Is there a gap in a qutrit chain with the moves 101 ↔ 110 and 202 ↔ 220?

Each site of an infinite chain has the states |0⟩, |1⟩, |2⟩, and H = Σhᵢ, where hᵢ acts on 3 consecutive sites as 3P₁ + 3P₂ + P₃, with orthogonal projectors on
P₁: |101⟩ − |110⟩
P₂: |202⟩ − |220⟩
P₃: |212⟩
Bound Δ, the infimum of the positive spectrum over all finite defects and domain walls between zero-energy states.

Lower bounds on the levels εₘ are rounded down.

The moves conserve the counts N(1) and N(2). Up to period 3, the repeating patterns on which no term acts are 0, 1, 2, 001, 002, 012, 021 and 112.

On 4 sites, h₁+h₂ splits the strings on which it acts into connected classes:
0101 0110 (and 7 more with this spectrum): [[3,−3], [−3,3]]/2, eigenvalues 0, 3
0212 (and 5 more with this spectrum): 1
1011 1101 1110 (and 1 more with this spectrum): [[3,−3,0], [−3,6,−3], [0,−3,3]]/2, eigenvalues 0, 3/2, 9/2

On 5 sites, h₁+h₂+h₃ has these classes:
00101 00110 (and 25 more with this spectrum): [[3,−3], [−3,3]]/2, eigenvalues 0, 3
00212 (and 21 more with this spectrum): 1
01011 01101 01110 (and 5 more with this spectrum): [[3,−3,0], [−3,6,−3], [0,−3,3]]/2, eigenvalues 0, 3/2, 9/2
10101 10110 11001 11010 11100 (and 1 more with this spectrum): [[6,−3,−3,0,0], [−3,6,0,−3,0], [−3,0,3,0,0], [0,−3,0,6,−3], [0,0,0,−3,3]]/2, characteristic polynomial x(4x² − 18x + 9)(4x² − 30x + 45), eigenvalues 0, (9 − 3√5)/4, (15 − 3√5)/4, (9 + 3√5)/4, (15 + 3√5)/4
10111 11011 11101 11110 (and 1 more with this spectrum): [[3,−3,0,0], [−3,6,−3,0], [0,−3,6,−3], [0,0,−3,3]]/2, characteristic polynomial x(x − 3)(2x² − 12x + 9), eigenvalues 0, (6 − 3√2)/2, 3, (6 + 3√2)/2
20212 22012: [[5,−3], [−3,3]]/2, characteristic polynomial 2x² − 8x + 3, eigenvalues (4 − √10)/2, (4 + √10)/2
21202 21220: [[5,−3], [−3,5]]/2, eigenvalues 1, 4
21212: 2

Lower bounds. Let εₘ be the least nonzero level of m consecutive terms with open ends. Terms more than 2 apart commute, so their products are ≥ 0, and ‖h‖ ≤ 3. Squaring the block and adding its translates, as Knabe did, then gives Δ ≥ (mεₘ − 2² × 3)/(m − 2), which no length below makes positive. A semidefinite program also looks for a γ for which H² − γH splits into positive m-term pieces and positive distant products, so Δ ≥ γ.
m | largest matrix | εₘ ≥ | in the class of | unknowns in the program | γ | seconds
3 | 5 | 0.4188 | 20212 | 20 | fails (≈ −1.9) | 0.04
4 | 9 | 0.4019 | 101011 | 105 | fails (≈ −1.3) | 0.09
5 | 14 | 0.1609 | 1010101 | 479 | fails (≈ −0.46) | 0.4
6 | 28 | 0.1381 | 10101011 | – | not run | 0.1

Upper bounds. H maps a finite defect in such patterns only to other shapes and positions of it, and any positive level among these is at least Δ (z is the Bloch phase per step, tried at ±1). A search of hundreds of defects for low levels gave these examples:
- …000 11 000… and …000 101 000… form a closed class, which stays in place. On it 2H = [[3,−3], [−3,3]]. Here there is 1 zero mode, and the next level is 3.
- …222 122 000… and …222 1202 000… form a closed class, which stays in place. On it 2H = [[5,−3], [−3,5]]. Here the lowest level is 1.
- …111 0 111… only hops, in steps of 1. On it 2H = 6 − 3z − 3z⁻¹. Its rank is 0 at z = 1 but 1 at z = −1. So a band rises continuously from zero, as about 1.5 times the squared change in wave number.

Hence Δ = 0, and no block of any length could give a positive bound.